How low can the energy of CrC₆O₆ go?

108 nonrelativistic electrons move in the continuum among 13 fixed point nuclei: one of charge 24, six of charge 8 and six of charge 6. All Coulomb terms are included. E is the infimum of the ground-state energy, in hartrees, over all positions of the nuclei at which balls around them don't overlap, of radius 1.4 bohr for Cr, 1 bohr for O and 1 bohr for C. Bound it by hand.

Final and intermediate bounds are rounded outwards (lower ones down, upper ones up) unless marked ≈, with the constant K rounded down. Gaps come from the printed bounds.

1. The united atom. Drop every repulsion, and give a nucleus of charge Z the share Z/108 of the kinetic energy. The Hamiltonian becomes an average of bare atoms of charge 108, whose shells fill as 2, 8, 18, 32, 48:
E ≥ −5832·(2 + 8/4 + 18/9 + 32/16 + 48/25) ≥ −57854.

2. The nearest nucleus. The potential is linear in each nuclear charge, so at worst each is 0 or 24. By Baxter's inequality the whole potential energy is at least −Σ 49/dᵢ, where dᵢ is electron i's distance from the nearest nucleus. The kinetic energy at density ρ is at least K∫ρ^(5/3) (Lieb–Thirring), with K = 2.23 (Frank, Hundertmark, Jex and Nam), and Kρ^(5/3) − Wρ ≥ −cW₊^(5/2) with c = 0.4(0.6/K)^(3/2). Here c ≤ 0.0559. For W = 49/d − 49/0.17, ∫W₊^(5/2) ≤ 13·(5π²/4)·49^(5/2)·√0.17 ≤ 1112000, so
E ≥ −0.0559·1112000 − 108·49/0.17 ≥ −93291.

3. Neutral balls. By Lieb and Oxford, Σ 1/rᵢⱼ averages at least the Hartree energy D less 1.68∫ρ^(4/3). Since 1.68ρ^(4/3) ≤ 0.22ρ^(5/3) + 0.84²ρ/0.22, that costs 0.84²·108/0.22 ≤ 346.4 and leaves K = 2.01, with c ≤ 0.0653. Replace D by its tangent at a set of spherical clouds, each of which screens one nucleus to W = Z(1 − r/R)²/r within a radius R that fits in its ball. By Newton's theorem the clouds' mutual energy cancels the nuclear repulsion. Each cloud's own energy is 2Z²/(3R), and ∫W^(5/2) = (2048π/693)Z^(5/2)√R.
Cr, with R = 0.59: 2·24²/(3·0.59) + 0.0653·(2048π/693)·24^(5/2)·√0.59 ≤ 1965
O, with R = 0.85: 2·8²/(3·0.85) + 0.0653·(2048π/693)·8^(5/2)·√0.85 ≤ 151.4
C, with R = 0.93: 2·6²/(3·0.93) + 0.0653·(2048π/693)·6^(5/2)·√0.93 ≤ 77.37
So E ≥ −1965 − 6·151.4 − 6·77.37 − 346.4 ≥ −3685.

4. Separate atoms as the trial state. For this bound, take the fillings 1s² 2p⁶ 2s² 3d¹⁰ 3s² 3p², 1s² 2p⁶ and 1s² 2p⁴, which needn't be the atom's own. Average over determinants and drop exchange. By Newton's theorem each pair repels by at most ⟨1/r⟩ of its later member, so each subshell sees a point charge Z* and can be hydrogenic. Within a nodeless one there is a further factor 1 − C(4n, 2n)/16ⁿ, at most 5/8 for 1s, 0.73 for 2p and 0.78 for 3d. Some combination of hydrogenic 2p and 3p is orthogonal to the 2p already chosen, and serves as 3p with energy at most −Z*²/18; likewise for 2s and 3s.
Cr 1s²: Z* = 24 − 5/16 = 23.6875, energy −2·23.6875²/2 ≤ −561.0
Cr 2p⁶: Z* = 24 − 2 − 2.5·0.73 = 20.175, energy −6·20.175²/8 ≤ −305.2
Cr 2s²: Z* = 24 − 8 − 0.5 = 15.5, energy −2·15.5²/8 ≤ −60.0
Cr 3d¹⁰: Z* = 24 − 10 − 4.5·0.78 = 10.49, energy −10·10.49²/18 ≤ −61.1
Cr 3s²: Z* = 24 − 20 − 0.5 = 3.5, energy −2·3.5²/18 ≤ −1.3
Cr 3p²: Z* = 24 − 22 − 0.5 = 1.5, energy −2·1.5²/18 = −0.25
O 1s²: Z* = 8 − 5/16 = 7.6875, energy −2·7.6875²/2 ≤ −59.09
O 2p⁶: Z* = 8 − 2 − 2.5·0.73 = 4.175, energy −6·4.175²/8 ≤ −13.07
C 1s²: Z* = 6 − 5/16 = 5.6875, energy −2·5.6875²/2 ≤ −32.34
C 2p⁴: Z* = 6 − 2 − 1.5·0.73 = 2.905, energy −4·2.905²/8 ≤ −4.21
Adding the atoms, E ≤ −988.85 − 6·72.16 − 6·36.55 ≤ −1641.

Result: −3685 ≤ E ≤ −1641. Relative to the trial state's total binding, 1641, the gaps are 3426% (united atom), 5585% (Baxter and Lieb–Thirring) and 125% (neutral balls). Step 1 isn't extensive: for 2 copies of CrC₆O₆ the united atom gives −23328·(2 + 8/4 + 18/9 + 32/16 + 50/25 + 72/36 + 34/49) ≈ −296100, below step 2's −186582.